Moment hierarchy for the spin-5/2 Heisenberg model on a 1/6-depleted diamond lattice, J = (1, 1, 1)

Spins 5/2 sit on an infinite diamond lattice with 1/6 of its sites removed. Its 3D cell has five sites (A1, A2, B1, B2, C), and C(0,0,1) is C shifted by (0,0,1) cells. Each cell's eight bonds form three symmetry classes:
class 1, J₁ = 1: A1–C, A2–C(0,0,1) (making three-site paths)
class 2, J₂ = 1: A1–B2(0,1,0), A2–B1 (making dimers)
class 3, J₃ = 1: A1–B1, A1–B1(1,0,0), A2–B2, A2–B2(−1,0,0) (making chains)
H = Σ J Sᵢ·Sⱼ counts each bond once, with ħ = 1. Bound the ground-state energy per site, e.

Bounds and proved ranges are rounded outwards (lower ends down, upper ends up), and a tiny safety margin can shift even round values. Gaps and percentages come from the printed numbers.

Let c₁, c₂, c₃ be the means of ⟨S·S⟩ over each class. Then e = 0.4 c₁ + 0.4 c₂ + 0.8 c₃. Squares give a first bound. Their four-spin terms cancel by S×S = iS, and an unbonded pair is given its extreme S·S.
Let S be A1's spin, and L₁ the spin of C, L₂ the spin of B2(0,1,0) and L₃ the sum over B1, B1(1,0,0). For U = −11S − 2.5 L₁ − 2.5 L₂ − 2.5 L₃ + iS×(L₁ + L₂ + L₃) and V = 27.5 + S·(L₁ + L₂ + L₃),
  0 ≤ U†·U + V² = 1815 + 126S·L₁ + 126S·L₂ + 126S·L₃ + 15L₁² + 30L₁·L₂ + 30L₁·L₃ + 15L₂² + 30L₂·L₃ + 15L₃².
On average S·L₁ = c₁, S·L₂ = c₂, S·L₃ = 2c₃, L₁² = 8.75, L₁·L₂ ≤ 6.25, L₁·L₃ ≤ 12.5, L₂² = 8.75, L₂·L₃ ≤ 12.5 and L₃² ≤ 30, so 126c₁ + 126c₂ + 252c₃ ≥ −3465.
Multiplying by 0.003175 gives e ≥ −11.00138 + R, with the remainder R = −0.00005 c₁ − 0.00005 c₂ − 0.0001 c₃. Since c₁ ≤ 25/4, c₂ ≤ 25/4 and c₃ ≤ 25/4, R ≥ −0.00125. So e ≥ −11.0027.

Any state bounds e from above. These repeat a unit along the given cell vectors, perhaps with commuting or disjoint gates on top, so that interval arithmetic can evaluate them on the infinite lattice.
optimized unit | repeated by | e ≤
five unentangled spins | (1,0,0) (0,1,0) (0,0,1) | −10 + 10⁻⁶
five spins with 8 commuting gates exp(−iθSᶻSᶻ), one a bond, in local axes | (1,0,0) (0,1,0) (0,0,1) | −10.6128
two 6-site and one 3-site cluster | (2,0,1) (1,−1,−1) (0,1,0) | −10.3593
two 6-site and one 3-site cluster joined by six 2-site gates | (1,1,0) (1,0,1) (1,−1,−1) | −10.5467

The matrix ⟨P†Q⟩ over any list of operators is positive semidefinite in every state. A ground state averaged over symmetries keeps its energy, so entries can be equated under translations and 4 point operations, and many vanish or coincide by spin symmetries and time reversal. Optimizing over the remaining entries, or moments, is a semidefinite program, whose dual certificate is verified in interval arithmetic. Lists are centred on A1, B1 and C, with 1 included, and reach is the sum of an operator's sites' distances from the centre, in bonds. For example, with A1, C, B2(0,1,0) as sites 0 to 2, the matrix's real part, summed over components, includes
P \ Q | S₀ | S₁ | S₂ | iS₀×S₁ | iS₀×S₂
S₀ | 35/4 | c₁ | c₂ | −c₁ | −c₂
S₁ | c₁ | 35/4 | ⟨S₁·S₂⟩ | c₁ | 0
S₂ | c₂ | ⟨S₁·S₂⟩ | 35/4 | 0 | c₂
iS₀×S₁ | −c₁ | c₁ | 0 | 1225/16 − c₁ − ⟨(S₀·S₁)²⟩ | (35/4)⟨S₁·S₂⟩ − Re⟨(S₀·S₁)(S₀·S₂)⟩
iS₀×S₂ | −c₂ | 0 | c₂ | (35/4)⟨S₁·S₂⟩ − Re⟨(S₀·S₁)(S₀·S₂)⟩ | 1225/16 − c₂ − ⟨(S₀·S₂)²⟩

rung | operators added (how many at each centre) | moments | e ≥ | relative gap to −10.6128 | uncertified c₁, c₂, c₃ | seconds
1 | Sᵢ to reach 1 (5+4+3) | 10 | −14.0001 | 32% | −8.75, −8.75, −8.75 | <0.1
2 | Sᵢ to reach 3 (30+25+21) | 117 | −14.0001 | 32% | −8.75, −8.75, −8.75 | <0.1
3 | Sᵢ·Sⱼ on bonds to reach 3 (11+12+8) | 165 | −14.0001 | 32% | −8.75, −8.75, −8.75 | <0.1
4 | Sᵢ×Sⱼ on bonds to reach 5 (32+27+20) | 465 | −10.8978 | 2.7% | −6.96, −6.76, −6.76 | 0.1
5 | rank-2 SᵢSⱼ on bonds to reach 3 (11+12+8) | 465 | −10.8977 | 2.7% | −6.96, −6.76, −6.76 | 0.1
6 | products of spins two steps apart to reach 2 (39+36+21) | 1043 | −10.7925 | 1.7% | −6.88, −6.70, −6.70 | 0.5
7 | three-spin products to reach 2 (24+12+4) | 1166 | −10.7778 | 1.6% | −6.87, −6.69, −6.69 | 0.6
8 | Sᵢ to reach 5 (102+88+81); Sᵢ×Sⱼ on bonds to reach 7 (59+60+56); three-spin products to reach 3 (52+48+28) | 4265 | −10.7539 | 1.3% | −6.85, −6.68, −6.68 | 17
Rank 2 is the symmetric traceless part of the tensor product, and pairs two steps apart get all three products. Three-spin products live on connected triples, as Sᵢ(Sⱼ·Sₖ) and Sᵢ·(Sⱼ×Sₖ). The levels of a two-arm star require 2c₃ ≥ −15, but rungs 1, 2 and 3 have −17.50, −17.50 and −17.50. Rung 4 has −13.52.

Starting from rung 7's −10.7778, each group of operators is either dropped or extended by one shell, and the extensions' gains were used to choose rung 8:
operators | e ≥ if dropped | next reach (how many) | moments | e ≥ if extended
Sᵢ | −10.8723 | 4 (52+54+49) | 1650 | −10.7712
Sᵢ·Sⱼ on bonds | −10.7939 | 5 (32+27+20) | 1408 | −10.7771
Sᵢ×Sⱼ on bonds | −10.9519 | 7 (59+60+56) | 2052 | −10.7688
rank-2 SᵢSⱼ on bonds | −10.7778 | 5 (32+27+20) | 1408 | −10.7778
products of spins two steps apart | −10.8010 | 4 (120+117+75) | 2674 | −10.7708
three-spin products | −10.7925 | 3 (52+48+28) | 1687 | −10.7668
Dropping Sᵢ×Sⱼ on bonds costs most, 0.1741 or 106% of that rung's gap. Of the extensions that were run, that of three-spin products gains most, 0.011 or 6.7% of that rung's gap.

Rung 8 raises the −11.0027 worked out above to −10.7539, with a separate certificate that isn't printed. So −10.7539 ≤ e ≤ −10.6128, which is 0.6128 to 0.7539 below the unentangled state's −10. Quantum Monte Carlo on 960 sites at temperature 1/20 gives an uncertified −10.7224 ± 0.0015, 22% of the way from the lower bound to the upper. Minimizing and maximizing a mean under rung 7 and e ≤ −10.6128 bounds it too.
symmetry-averaged mean | rung 8, uncertified | best trial state | proved range
c₁ | −6.853 | −6.742 | −7.311 to −6.078
c₂ | −6.677 | −6.597 | −7.350 to −5.768
c₃ | −6.678 | −6.597 | −7.016 to −6.149
S·S on A1–A2 (2 steps) | 5.748 | not run | 4.758 to 6.173
S·S on A1–A1(1,0,0) (2 steps) | 5.752 | not run | 4.536 to 6.204
S·S on A1–B2 (3 steps) | −5.769 | not run | −6.766 to −4.119
S·S on A1–B1(0,1,0) (3 steps) | −5.714 | not run | not run
S·S on A1–A1(0,1,0) (4 steps) | 5.561 | not run | not run

At other values of the spin S, rung 7 and a state with commuting gates, its repeating unit and angles chosen afresh for each row, give these bounds, beside the rung's uncertified means, all divided by S²:
S | e/S² ≥ | e/S² ≤ | relative gap | c₁ | c₂ | c₃ | S·S on A1–A2
1/2 | −2.2864 | −2.1437 | 6.7% | −1.55 | −1.39 | −1.39 | 0.71
1 | −1.9301 | −1.8552 | 4.0% | −1.27 | −1.19 | −1.19 | 0.82
3/2 | −1.8137 | −1.7664 | 2.7% | −1.17 | −1.12 | −1.12 | 0.87
2 | −1.7574 | −1.7234 | 2.0% | −1.13 | −1.09 | −1.09 | 0.90
3 | −1.7029 | −1.6813 | 1.3% | −1.08 | −1.06 | −1.06 | 0.93